Ising model on the rectangular lattice, with J₁, J₂, J₄, J₅, J₇ and J₇′

The infinite rectangular lattice consists of the integer points (x, y), with metric R² = x² + 2y². Each site has a spin σ = ±1, and H = Σ J σᵢσⱼ, counting each pair once, with couplings labelled by symmetry class.

class | R² | example | pairs per site
1 | 1 | (0,0) to (1,0) | 1
2 | 2 | (0,0) to (0,1) | 1
4 | 4 | (0,0) to (2,0) | 1
5 | 6 | (0,0) to (2,1) | 2
7 | 9 | (0,0) to (1,2) | 2
7′ | 9 | (0,0) to (3,0) | 1

Bound the ground-state energy per site, E₀, for (J₁, J₂, J₄, J₅, J₇, J₇′) = (−4, 1, 4, −1, −2, 1), (−3, 2, 2, 1, 2, 3), (−4, 2, 1, 1, 1, 1) and (3, −1, 1, −1, −1, −1).

With spatial averages C = ⟨σᵢσⱼ⟩, the energy per site is E = J₁C₁ + J₂C₂ + J₄C₄ + 2J₅C₅ + 2J₇C₇ + J₇′C₇′. An inequality that holds in every state of a small cluster can be averaged over all the cluster's symmetry images. That makes it a linear constraint on these moments in any configuration, periodic or not. Below, a, b, c, … are the values on a cluster's sites, in order, and brackets give the classes of their pairs. Each step adds a constraint that the last optimum violates, and minimizes E again. The steps were picked from a wider search, with the final certificate known.

For (−4, 1, 4, −1, −2, 1), E = −4C₁ + C₂ + 4C₄ − 2C₅ − 4C₇ + C₇′. Term by term, E ≥ −16 at the moments (C₁, C₂, C₄, C₅, C₇, C₇′) = (1, −1, −1, 1, 1, −1).
On the straight row a (0,0), b (1,0), c (2,0) [ab, bc in class 1; ac in 4], ⟨(a−b+c)²⟩ = 3 − 4C₁ + 2C₄ ≥ 1, as the sum is odd, so L₁ = 1 − 2C₁ + C₄ ≥ 0. It was −2 at the last optimum; now linear programming gives E ≥ −12 at (0, −1, −1, 1, 1, −1).
On the triangle a (0,0), b (2,0), c (1,2) [ab in 4; ac, bc in 7], (a+b−c)² ≥ 1 gives L₂ = 1 + C₄ − 2C₇ ≥ 0. It was −2; now E ≥ −8 at (1, −1, 1, 1, 1, −1).
On (0,0), (2,0), (0,1) [ac in 2; ab in 4; bc in 5], (a−b+c)² ≥ 1 gives L₃ = 1 + C₂ − C₄ − C₅ ≥ 0. It was −2, but (0, −1, −1, 1, 0, −1) still reaches −8.
On (0,0), (1,0), (3,0) [ab in 1; bc in 4; ac in 7′], (a+b+c)² ≥ 1 gives L₄ = 1 + C₁ + C₄ + C₇′ ≥ 0. It was −1; now E ≥ −22/3 at (1/3, −1/3, −1/3, 1, 1/3, −1).
On a (1,0), b (2,2), c (0,1), d (−2,0) [bc, cd in 5; ab in 7; da in 7′], one of a = b, b = c, c = d, d ≠ a must fail. Their failure rates obey (1 − C₇)/2 + 2(1 − C₅)/2 + (1 + C₇′)/2 ≥ 1, or L₅ = 2 − 2C₅ − C₇ + C₇′ ≥ 0. It was −4/3; now E ≥ −7 at (0, −1, −1, 1, 0, 0).
The certificate is E + 7 = (19/8)L₁ + (15/8)L₂ + L₃ + (3/4)L₄ + (1/4)L₅ + (1/2)(1 − C₅), in which no term is negative. From above, a search of periodic cells suggests σ = −1 only where x + 2y ≡ 0, 1 mod 4 (4-site cell). Per cell 2 of 4, 4 of 4, 4 of 4, 0 of 8, 4 of 8 and 2 of 4 pairs are antiparallel, which matches the optimum, so E₀ = −7.
Relative to the ordering energy (a uniformly random configuration’s energy minus this one’s), 7, the gap went 129%, 71%, 14%, 14%, 4.8%, 0, and dropping one constraint reopens it to 57% (L₁), 43% (L₂) or 4.8% (L₅). Dropping just L₃ or L₄ costs nothing. For general couplings the multipliers are (2J₂ + 2J₄ + 2J₇ + J₇′ − 3J₁)/8 on L₁, (J₁ + 2J₂ + 2J₄ − 6J₇ − 3J₇′)/8 on L₂, J₂ on L₃, (J₁ + 2J₂ + 2J₄ + 2J₇ + J₇′)/4 on L₄, (3J₇′ − J₁ − 2J₂ − 2J₄ − 2J₇)/4 on L₅ and (J₁ + 2J₄ − 4J₅ + 2J₇ − 3J₇′)/2 on (1 − C₅). Varying J₇′ alone, the proof holds for 2/3 ≤ J₇′ ≤ 4/3. Above 4/3 the structure is beaten by σ = −1 only where x + 3y ≡ 0, 1, 2 mod 6 (6-site cell), with moments (1/3, −1, −1/3, 1/3, 1/3, −1).

For (−3, 2, 2, 1, 2, 3), E = −3C₁ + 2C₂ + 2C₄ + 2C₅ + 4C₇ + 3C₇′. With L₁ to L₅, E ≥ −38/3 at (1/3, −1, −1/3, −1, −1, −1).
On the sites of L₂, (a+b+c)² ≥ 1 gives L₆ = 1 + C₄ + 2C₇ ≥ 0. It was −4/3; now E ≥ −12 at (1, −1, 1, −1, −1, −1).
On the sites of L₄, (a−b+c)² ≥ 1 gives L₇ = 1 − C₁ − C₄ + C₇′ ≥ 0. It was −2; now E ≥ −10 at (1/3, −1, −1/3, −1, −1/3, −1).
On the sites of L₃, (a+b+c)² ≥ 1 gives L₈ = 1 + C₂ + C₄ + C₅ ≥ 0. It was −4/3; now E ≥ −22/3 at (1/3, −1, −1/3, 1/3, −1/3, −1).
On a (0,1), b (−2,0), c (1,0), d (0,2) [da in 2; ab in 5; cd in 7; bc in 7′], one of a = b, b ≠ c, c ≠ d, d ≠ a must fail. Their failure rates obey (1 − C₅)/2 + (1 + C₇′)/2 + (1 + C₇)/2 + (1 + C₂)/2 ≥ 1, or L₉ = 2 + C₂ − C₅ + C₇ + C₇′ ≥ 0. It was −2/3, but (1/3, −2/3, −1/3, 0, −1/3, −1) still reaches −22/3.
On a (1,−1), b (0,0), c (1,0), d (2,0), e (0,1), f (2,1) [bc, cd in 1; ac, be, df in 2; ab, ad, ce, cf in a further class 3, with R² = 3; bd, ef in 4; bf, de in 5; ae, af in 7], ⟨(a+2b−c+2d+2e+2f)²⟩ = 18 − 8C₁ + 14C₂ + 16C₄ + 16C₅ + 8C₇, so L₁₀ = 9 − 4C₁ + 7C₂ + 8C₄ + 8C₅ + 4C₇ ≥ 0. It was −1; now E ≥ −106/15 at (1/3, −3/5, −1/3, 1/15, −1/3, −1).
On (0,0), (3,0), (1,1) [ac in 3; bc in 5; ab in 7′], (a+b+c)² ≥ 1 gives 1 + C₅ + C₇′ + C₃ ≥ 0. On a (0,0), b (1,0), c (2,0), d (0,1), e (2,1) [ab, bc in 1; ad, ce in 2; bd, be in 3; ac, de in 4; ae, cd in 5], ⟨(a−b+c+d+e)²⟩ = 5 − 4C₁ + 4C₂ + 4C₄ + 4C₅ − 4C₃ ≥ 1, so 1 − C₁ + C₂ + C₄ + C₅ − C₃ ≥ 0. Adding these two cancels C₃ and leaves L₁₁ = 2 − C₁ + C₂ + C₄ + 2C₅ + C₇′ ≥ 0. It was −2/15; now E ≥ −83/12 at (3/8, −2/3, −1/4, 1/12, −3/8, −7/8).
On a (1,−1), b (−1,0), c (0,0), d (2,0), e (0,1), f (2,1), add these lines, whose means follow the arrows:
  −bc → −C₁
  ce + df → 2C₂
  ef → C₄
  cf − ab → 0, in class 5
  ae + af → 2C₇
  bd → C₇′
  ac − be → 0, in class 3
Over 2⁶ states the least sum is −3, so L₁₂ = 3 − C₁ + 2C₂ + C₄ + 2C₇ + C₇′ ≥ 0. It was −7/12; now E ≥ −20/3 at (1/3, −1/3, −1/3, 0, −1/3, −1).
The certificate is E + 20/3 = (1/6)L₁ + (3/2)L₆ + (7/6)L₇ + L₁₁ + (1/2)L₁₂ + (1/3)(1 + C₇′). Take σ = −1 only at (0,0), (1,0), (2,1), (3,1), (1,2), (0,3), with periods (2,2), (4,−2) (12-site cell). Per cell 4 of 12, 8 of 12, 8 of 12, 12 of 24, 16 of 24 and 12 of 12 pairs are antiparallel, which matches the optimum, so E₀ = −20/3.
Relative to the ordering energy, 20/3, the gap went 90%, 80%, 50%, 10%, 10%, 6.0%, 3.8%, 0, and dropping one constraint reopens it to 5.0% (L₁), 30% (L₆), 35% (L₇), 5.0% (L₁₁) or 3.8% (L₁₂). The simpler choice of σ = −1 only where x + y ≡ 0 mod 2 (2-site cell) has moments (−1, −1, 1, −1, −1, −1), so the certificate's nonzero term is L₁ = 4, and it lies (1/6)·4 = 2/3 above the lower bound.

For (−4, 2, 1, 1, 1, 1), E = −4C₁ + 2C₂ + C₄ + 2C₅ + 2C₇ + C₇′. With L₁ to L₁₂, E ≥ −32/5 at (1, −3/5, 1, −3/5, −1, 1).
On a (1,0), b (2,0), c (0,1), d (−1,−1) [ab in 1; bc, da in 5; cd in 7], one of a = b, b ≠ c, c ≠ d, d ≠ a must fail. Their failure rates obey (1 − C₁)/2 + 2(1 + C₅)/2 + (1 + C₇)/2 ≥ 1, or L₁₃ = 2 − C₁ + 2C₅ + C₇ ≥ 0. It was −6/5; now E ≥ −211/37 at (28/37, −27/37, 19/37, −9/37, −28/37, 10/37).
On the parallelogram a (1,0), b (0,0), c (0,−1), d (1,1) [ab in 1; bc, da in 2; cd in 7], one of a = b, b ≠ c, c ≠ d, d ≠ a must fail. Their failure rates obey (1 − C₁)/2 + 2(1 + C₂)/2 + (1 + C₇)/2 ≥ 1, or L₁₄ = 2 − C₁ + 2C₂ + C₇ ≥ 0. It was −36/37; now E ≥ −119/23 at (14/23, −9/23, 5/23, −9/23, −14/23, −4/23).
On (0,0), (0,1), (0,2) [ab, bc in 2; ac in a further class 6, with R² = 8], (a+b+c)² ≥ 1 gives 1 + 2C₂ + C₆ ≥ 0. On a (0,0), b (1,0), c (2,0), d (0,1), e (1,2) [ab, bc in 1; ad in 2; bd, de in 3; ac in 4; cd in 5; be in 6; ae, ce in 7], ⟨(a−b+c+d+e)²⟩ = 5 − 4C₁ + 2C₂ + 2C₄ + 2C₅ + 4C₇ − 2C₆ ≥ 1, so 2 − 2C₁ + C₂ + C₄ + C₅ + 2C₇ − C₆ ≥ 0. Adding these two cancels C₆ and leaves L₁₅ = 3 − 2C₁ + 3C₂ + C₄ + C₅ + 2C₇ ≥ 0. It was −18/23; now E ≥ −91/19 at (10/19, −3/19, 1/19, −9/19, −10/19, −8/19).
On a (0,0), b (1,0), c (2,0), d (0,1), e (1,1), f (2,1), g (1,2), add:
  −(ab + bc + de + ef) → −4C₁
  2(ad + be + cf) → 6C₂
  2(ac + df) → 4C₄
  2(af + cd) → 4C₅
  2(ag + cg) → 4C₇
  2(dg + fg) − (ae + bd + bf + ce) → 0, in class 3
Over 2⁷ states the least sum is −6, so L₁₆ = 3 − 2C₁ + 3C₂ + 2C₄ + 2C₅ + 2C₇ ≥ 0. It was −8/19; now E ≥ −41/9 at (2/3, −1/9, 1/3, −1/3, −2/3, 0).
On a (0,0), b (1,0), c (2,0), d (−1,1), e (0,1), f (2,1), g (1,2), add:
  −(ab + bc + de) → −3C₁
  ac − ef → 0, in class 4
  af + bd + ce + dg → 4C₅
  ag + cg → 2C₇
  df → C₇′
  fg − be → 0, in class 3
Over 2⁷ states the least sum is −4, so L₁₇ = 4 − 3C₁ + 4C₅ + 2C₇ + C₇′ ≥ 0. It was −2/3; now E ≥ −22/5 at (3/5, −1/5, 1/5, −1/5, −3/5, −1/5).
The certificate is E + 22/5 = (3/5)L₁ + (1/10)L₆ + (23/30)L₇ + (4/15)L₁₅ + (2/5)L₁₆ + (7/30)L₁₇. Take σ = −1 only where 3x − y ≡ 0, 1, 3, 4, 7 mod 10 (10-site cell). Per cell 2 of 10, 6 of 10, 4 of 10, 12 of 20, 16 of 20 and 6 of 10 pairs are antiparallel, which matches the optimum, so E₀ = −22/5.
Relative to the ordering energy, 22/5, the gap went 45%, 30%, 18%, 8.9%, 3.5%, 0, and dropping one constraint reopens it to 18% (L₁), 2.3% (L₆), 16% (L₇), 2.3% (L₁₅), 3.3% (L₁₆) or 3.5% (L₁₇). As C₇′ = −1/5 − (1/5)L₁ + (3/10)L₆ + (13/10)L₇ − (6/5)L₁₅ + (6/5)L₁₆ − (3/10)L₁₇, any configuration within ε of E₀ has −1/5 − (9/2)ε ≤ C₇′ ≤ −1/5 + 3ε.

For (3, −1, 1, −1, −1, −1), E = 3C₁ − C₂ + C₄ − 2C₅ − 2C₇ − C₇′. With L₁ to L₁₇, E ≥ −8 at (−1, 1, −1, 1, 0, 1).
On the sites of L₁, (a+b+c)² ≥ 1 gives L₁₈ = 1 + 2C₁ + C₄ ≥ 0. It was −2, but (−1, 1, 1, 1, 1, 1) still reaches −8.
On the sites of L₄, (a+b−c)² ≥ 1 gives L₁₉ = 1 + C₁ − C₄ − C₇′ ≥ 0. It was −2; now E ≥ −6 at (−1/2, 1, 0, 1, 1/2, 1/2).
On a (1,0), b (−1,−1), c (0,1), d (2,0) [da in 1; ab, cd in 5; bc in 7], one of a = b, b = c, c = d, d ≠ a must fail. Their failure rates obey 2(1 − C₅)/2 + (1 − C₇)/2 + (1 + C₁)/2 ≥ 1, or L₂₀ = 2 + C₁ − 2C₅ − C₇ ≥ 0. It was −1; now E ≥ −16/3 at (−1/3, 1, −1/3, 2/3, 1/3, 1).
On the sites of L₃, (a+b−c)² ≥ 1 gives L₂₁ = 1 − C₂ + C₄ − C₅ ≥ 0. It was −1; now E ≥ −14/3 at (−2/3, 1, 1/3, 1/3, 2/3, 0).
On the parallelogram a (1,0), b (1,1), c (0,−1), d (0,0) [da in 1; ab, cd in 2; bc in 7], one of a = b, b = c, c = d, d ≠ a must fail. Their failure rates obey 2(1 − C₂)/2 + (1 − C₇)/2 + (1 + C₁)/2 ≥ 1, or L₂₂ = 2 + C₁ − 2C₂ − C₇ ≥ 0. It was −4/3; now E ≥ −9/2 at (−1/2, 1/2, 0, 1/2, 1/2, 1/2).
On (0,0), (2,1), (0,2) [ab, bc in 5; ac in 6], (a−b+c)² ≥ 1 gives 1 − 2C₅ + C₆ ≥ 0. On a (0,0), b (1,0), c (2,0), d (0,1), e (1,2) [ab, bc in 1; ad in 2; bd, de in 3; ac in 4; cd in 5; be in 6; ae, ce in 7], ⟨(a+b+c−d−e)²⟩ = 5 + 4C₁ − 2C₂ + 2C₄ − 2C₅ − 4C₇ − 2C₆ ≥ 1, so 2 + 2C₁ − C₂ + C₄ − C₅ − 2C₇ − C₆ ≥ 0. Adding these two cancels C₆ and leaves L₂₃ = 3 + 2C₁ − C₂ + C₄ − 3C₅ − 2C₇ ≥ 0. It was −1; now E ≥ −4 at (−2/5, 3/5, −1/5, 1/5, 2/5, 4/5).
On the sites of L₁₆, add:
  ab + bc + de + ef → 4C₁
  −2(ad + be + cf) → −6C₂
  2(ac + df) → 4C₄
  −2(af + cd) → −4C₅
  −2(ag + cg) → −4C₇
  2(dg + fg) − (ae + bd + bf + ce) → 0, in class 3
Over 2⁷ states the least sum is −6, so L₂₄ = 3 + 2C₁ − 3C₂ + 2C₄ − 2C₅ − 2C₇ ≥ 0. It was −6/5; now E ≥ −82/21 at (−1/3, 1/21, −1/3, 3/7, 1/3, 1).
On a (0,0), b (1,0), c (2,0), d (−1,1), e (0,1) [ab, bc, de in 1; ae in 2; ad, be in 3; ac in 4; bd, ce in 5; cd in a further class 8, with R² = 11], ⟨(a+b+c−d−e)²⟩ = 5 + 6C₁ − 2C₂ + 2C₄ − 4C₅ − 4C₃ − 2C₈ ≥ 1, so 2 + 3C₁ − C₂ + C₄ − 2C₅ − 2C₃ − C₈ ≥ 0. On a (0,0), b (2,0), c (0,1), d (3,1), e (1,2) [ac in 2; bd, ce in 3; ab in 4; bc, de in 5; ae, be in 7; cd in 7′; ad in 8], ⟨(a+b−c+d−e)²⟩ = 5 − 2C₂ + 2C₄ − 4C₅ − 4C₇ − 2C₇′ + 4C₃ + 2C₈ ≥ 1, so 2 − C₂ + C₄ − 2C₅ − 2C₇ − C₇′ + 2C₃ + C₈ ≥ 0. Adding these two cancels C₃ and C₈ and leaves L₂₅ = 4 + 3C₁ − 2C₂ + 2C₄ − 4C₅ − 2C₇ − C₇′ ≥ 0. It was −8/7; now E ≥ −18/5 at (−3/5, 1/5, 1/5, 1/5, 3/5, 1/5).
The certificate is E + 18/5 = (2/5)L₂ + (2/5)L₁₈ + (11/15)L₁₉ + (4/15)L₂₃ + (1/15)L₂₄ + (4/15)L₂₅. Take σ = +1 only where 2x − y ≡ 0, 1 mod 5 (5-site cell). Per cell 4 of 5, 2 of 5, 2 of 5, 4 of 10, 2 of 10 and 2 of 5 pairs are antiparallel, which matches the optimum, so E₀ = −18/5.
Relative to the ordering energy, 18/5, the gap went 122%, 122%, 67%, 48%, 30%, 25%, 11%, 8.5%, 0, and dropping one constraint reopens it to 11% (L₂), 11% (L₁₈), 39% (L₁₉), 3.2% (L₂₃), 0.69% (L₂₄) or 8.5% (L₂₅). For general couplings the multipliers are (2J₂ + 2J₄ + 4J₅ − J₁ − 8J₇ − 3J₇′)/10 on L₂, (2J₁ + J₂ + J₄ + 2J₅ + J₇ + J₇′)/5 on L₁₈, (7J₁ − 4J₂ − 14J₄ + 12J₅ − 14J₇ − 9J₇′)/30 on L₁₉, (4J₁ + 2J₂ − 8J₄ − 6J₅ − 8J₇ + 12J₇′)/15 on L₂₃, (J₁ − 7J₂ − 2J₄ + 6J₅ − 2J₇ + 3J₇′)/15 on L₂₄ and (4J₂ + 14J₄ + 14J₇ − 7J₁ − 12J₅ − 21J₇′)/30 on L₂₅. Varying J₂ alone, the proof holds for −3 ≤ J₂ ≤ −6/7. Below −3 the structure is beaten by σ = −1 only where x ≡ 0 mod 2 (2-site cell), with moments (−1, 1, 1, 1, −1, −1).

The searches whose results were kept took 2 s.